Three-spin clusters in a Heisenberg magnet on a triangle with a tail

Site i has spin sᵢ and spin vector Sᵢ (ħ = 1). Enclose the lowest eigenvalue E₀ of
  (a) H = 3S₁·S₂ + 4S₁·S₃ + 4S₂·S₃ + S₃·S₄, with all spins 1/2
  (b) H = 2S₁·S₂ + 4S₁·S₃ + S₂·S₃ + 4S₃·S₄, with all spins 1/2
  (c) H = −S₁·S₂ + 4S₁·S₃ + 4S₂·S₃ + 4S₃·S₄, with all spins 1/2
  (d) H = 3S₁·S₂ + 4S₁·S₃ + 4S₂·S₃ + 4S₃·S₄, with all spins 1/2

Bounds are rounded outwards (lower ones down, upper ones up). Percentages come from the rounded numbers as printed.

(a) Giving each term its own lowest eigenvalue, E₀ ≥ −9. On the doublets of three spins ½, the swaps 2Sᵢ·Sⱼ + ½ act as reflections in mirrors 60° apart. So a cluster with couplings u, v, w has the levels −(u + v + w)/4 ± R/2, with R² = u² + v² + w² − uv − uw − vw, and a quartet at (u + v + w)/4. Split H into these parts:
  3S₁·S₂ + (7/2)S₁·S₃ + (7/2)S₂·S₃ has R² = 9 + 49/4 + 49/4 − 21/2 − 21/2 − 49/4 = 1/4, minimum −11/4
  (1/2)S₁·S₃ + (1/2)S₃·S₄ has R² = 1/4 + 1/4 − 1/4 = 1/4, minimum −1/2
  (1/2)S₂·S₃ + (1/2)S₃·S₄ has R² = 1/4, minimum −1/2
The shared terms add up: 7/2 + 1/2 = 4 for S₁·S₃, S₂·S₃; 1/2 + 1/2 = 1 for S₃·S₄. So E₀ ≥ −15/4 = −3.75.

For an upper bound, take the state with
  S₁ + S₂ (spin 1) and S₃ coupled to spin 1/2 up, with scalar product −1 and ⟨S₁ᶻ⟩ = ⟨S₂ᶻ⟩ = 1/3, ⟨S₃ᶻ⟩ = −1/6
  S₄ᶻ = 1/2
In a group of sites at its largest spin p, Sᵢ acts as sᵢ/p times the group's spin, and an inner bond gives sᵢsⱼ. The moments follow from a rule: if spins p and q are coupled to total spin S with Sᶻ = S, the first has the mean z component [S(S+1) + p(p+1) − q(q+1)]/(2S + 2). A bond between separate factors of the state gives ⟨Sᵢᶻ⟩⟨Sⱼᶻ⟩. This gives ⟨H⟩ = 3·(1/4) + 4·(−1/2) + 4·(−1/2) + (−1/6)·(1/2) = −10/3 ≤ −3.3333.

Hence −3.75 ≤ E₀ ≤ −3.3333, a gap of 13% of the trial energy's depth below the spectrum's mean (at 0). Numerically (uncertified) E₀ ≈ −3.3723, so the lower bound has 91% of the slack.

(b) Term by term, E₀ ≥ −33/4. Split H into these parts:
  2S₁·S₂ + (5/3)S₁·S₃ + S₂·S₃ has R² = 4 + 25/9 + 1 − 10/3 − 2 − 5/3 = 7/9, minimum −7/6 − √7/6
  (7/3)S₁·S₃ + 4S₃·S₄ has R² = 49/9 + 16 − 28/3 = 109/9, minimum −19/12 − √109/6
Here 5/3 + 7/3 = 4 for S₁·S₃. So E₀ ≥ −4.9311.

For an upper bound, take 2a + b, where a = (1,2)(3,4), b = (1,3)(2,4) are products of singlets (↑↓ − ↓↑)/√2. Between two of them, Sᵢ·Sⱼ is −3/4 or 3/4 times the overlap if their bonds link i to j in an odd or even number of steps, and otherwise 0. So
  ⟨a|H|a⟩ = (3/4)(−2 − 4) = −9/2
  ⟨a|b⟩ = 1/2, ⟨a|H|b⟩ = (3/8)(−2 − 4 + 1 − 4) = −27/8
  ⟨b|H|b⟩ = (3/4)(−4) = −3
and ⟨H⟩ = [4·(−9/2) + 4·(−27/8) − 3]/[4 + 4·(1/2) + 1] = −69/14 ≤ −4.9285.

Hence −4.9311 ≤ E₀ ≤ −4.9285, a gap of 0.053% of the trial energy's depth below the spectrum's mean (at 0). Numerically E₀ ≈ −4.92945, so the lower bound has 63% of the slack.

(c) Term by term, E₀ ≥ −37/4. Split H into these parts:
  −S₁·S₂ + 2S₁·S₃ + 2S₂·S₃ has R² = 1 + 4 + 4 + 2 + 2 − 4 = 9, minimum −9/4
  2S₁·S₃ + 2S₃·S₄ has R² = 4 + 4 − 4 = 4, minimum −2
  2S₂·S₃ + 2S₃·S₄ has R² = 4, minimum −2
Here 2 + 2 = 4 for S₁·S₃, S₂·S₃, S₃·S₄. So E₀ ≥ −25/4 = −6.25.

For an upper bound, take the state with
  S₁ + S₂ + S₄ (spin 3/2) and S₃ coupled to spin 1 up, with scalar product −5/4 and ⟨S₁ᶻ⟩ = ⟨S₂ᶻ⟩ = ⟨S₄ᶻ⟩ = 5/12, ⟨S₃ᶻ⟩ = −1/4
This gives ⟨H⟩ = −1/4 + 4·(−5/12) + 4·(−5/12) + 4·(−5/12) = −21/4 = −5.25.

Hence −6.25 ≤ E₀ ≤ −5.25, a gap of 19% of the trial energy's depth below the spectrum's mean (at 0). Numerically E₀ ≈ −5.2500, so the lower bound has all of the slack.

(d) Term by term, E₀ ≥ −45/4. Split H into these parts:
  3S₁·S₂ + 3S₁·S₃ + 3S₂·S₃ has R² = 9 + 9 + 9 − 9 − 9 − 9 = 0, minimum −9/4
  S₁·S₃ + 2S₃·S₄ has R² = 1 + 4 − 2 = 3, minimum −3/4 − √3/2
  S₂·S₃ + 2S₃·S₄ has R² = 3, minimum −3/4 − √3/2
Here 3 + 1 = 4 for S₁·S₃, S₂·S₃; 2 + 2 = 4 for S₃·S₄. So E₀ ≥ −15/4 − √3 ≥ −5.4821.

For an upper bound, take the state with
  the singlets S₁·S₂ = S₃·S₄ = −3/4
This gives ⟨H⟩ = 3·(−3/4) + 4·(−3/4) = −21/4 = −5.25.

Hence −5.4821 ≤ E₀ ≤ −5.25, a gap of 4.4% of the trial energy's depth below the spectrum's mean (at 0). Numerically E₀ ≈ −5.2500, so the lower bound has all of the slack.